Ternary alloy on the breathing kagome lattice: how to share the energy among clusters

The infinite breathing kagome lattice has sites (0,0), (2,0), (0,2), repeated with periods (5,0) and (0,5), with metric R² = x² + xy + y². Each site holds an atom X, Y or Z. An X or Y has the energy −μ, and a pair of them has V, labelled by its symmetry class and species. Z has no energy.

class | R² | example | pairs per site
1 | 4 | (0,0) to (2,0) | 1
2 | 9 | (−3,0) to (0,0) | 1

Bound the ground-state energy per site, E₀, for (V₁_XX, V₁_YY, V₁_XY, V₂_XX, V₂_YY, V₂_XY, μ_X, μ_Y) = (3, 2, 1, 1, 1, −1, 2, 1), (8, 7, 3, 1, −2, 4, 7, 3) and (5, 2, 5, 2, 1, 1, 7, 5).

With θ and P the fractions of sites and of ordered pairs that hold those species, the energy per site is E = V₁_XX P₁_XX + V₁_YY P₁_YY + 2V₁_XY P₁_XY + V₂_XX P₂_XX + V₂_YY P₂_YY + 2V₂_XY P₂_XY − μ_X θ_X − μ_Y θ_Y. If a cluster's energy ε averages to E over its symmetry images, then E₀ ≥ min ε. Equal shares divide each coefficient by the number of such terms in the cluster. Optimized shares, from a linear program, move weight between terms that are congruent under the lattice's symmetries. Consistent marginals also allow differences of congruent products that are not in H, which average to zero too. Every bound is checked exactly on all states. The clusters need not be nested, and a site's letter also stands for its value.

sites | cluster | terms in θ_X, θ_Y, P₁_XX, P₁_YY, P₁_XY, P₂_XX, P₂_YY, P₂_XY | states up to symmetry
4 | a (2,0), b (5,0), c (0,2), d (0,5) | 4, 4, 1, 1, 2, 2, 2, 4 | 45
5 | a (0,−3), b (−3,0), c (0,0), d (2,0), e (0,2) | 5, 5, 3, 3, 6, 3, 3, 6 | 135
7 | a (0,−3), b (−5,0), c (−3,0), d (0,0), e (2,0), f (−5,2), g (0,2) | 7, 7, 6, 6, 12, 3, 3, 6 | 1134

For (3, 2, 1, 1, 1, −1, 2, 1), take species Y where x − y ≡ 0 mod 5; species X for 2; otherwise species Z (3-site cell). Its moments (θ_X, θ_Y, P₁_XX, P₁_YY, P₁_XY, P₂_XX, P₂_YY, P₂_XY) are (1/3, 1/3, 0, 0, 1/6, 0, 0, 1/6), so E₀ ≤ −1. The table gives a lowest state of each cluster under equal shares, and its lower bounds. Gaps, in brackets, are relative to the ordering energy (a uniformly random configuration’s energy minus this one’s), −2/9 + 1 = 7/9. Consistent marginals gain nothing over optimized shares on these clusters.

sites | lowest state | equal | optimized
4 | ZXXY | −7/4 (96%) | −3/2 (64%)
5 | XXYZX | −7/5 (51%) | −1
7 | XZZYZXX | −7/6 (21%) | −1

So E₀ = −1. On 4 sites equal shares pick ZXXY, which, averaged over the cluster's symmetries, gives ⟨aʸ⟩ = 0 but ⟨bʸ⟩ = 1/2 (aˣ is 1 if a holds X, and otherwise 0), although these are congruent.

For (8, 7, 3, 1, −2, 4, 7, 3), take species Y where x − y ≡ 0, 3, 12 mod 15; species X for 7, 8, 13; otherwise species Z (9-site cell). Its moments are (1/3, 1/3, 0, 0, 1/6, 1/9, 1/3, 0), so E₀ ≤ −26/9. Gaps, in brackets, are relative to the ordering energy, −2/9 + 26/9 = 8/3. Consistent marginals gain nothing over optimized shares on these clusters.

sites | lowest state | equal | optimized
4 | ZXXX | −19/4 (70%) | −7/2 (23%)
5 | YYYZX | −21/5 (49%) | −26/9
7 | YZYYZXX | −30/7 (52%) | −26/9

So E₀ = −26/9. On 4 sites equal shares pick ZXXX, which gives ⟨aˣ⟩ = 1/2 but ⟨bˣ⟩ = 1.

For (5, 2, 5, 2, 1, 1, 7, 5), take species Y where 2x + y ≡ 0, 2 mod 10; species X for 7, 9; otherwise species Z (6-site cell). Its moments are (1/3, 1/3, 1/6, 1/6, 0, 0, 0, 1/6), so E₀ ≤ −5/2. Gaps, in brackets, are relative to the ordering energy, −14/9 + 5/2 = 17/18. Consistent marginals gain nothing over optimized shares on these clusters.

sites | lowest state | equal | optimized
4 | ZXXX | −17/4 (185%) | −7/2 (106%)
5 | XXZZX | −53/15 (109%) | −5/2
7 | XXZZXXX | −10/3 (88%) | −5/2

So E₀ = −5/2.

The linear programs for the two largest clusters took 0.07 s on 5 sites and 0.4 s on 7 sites.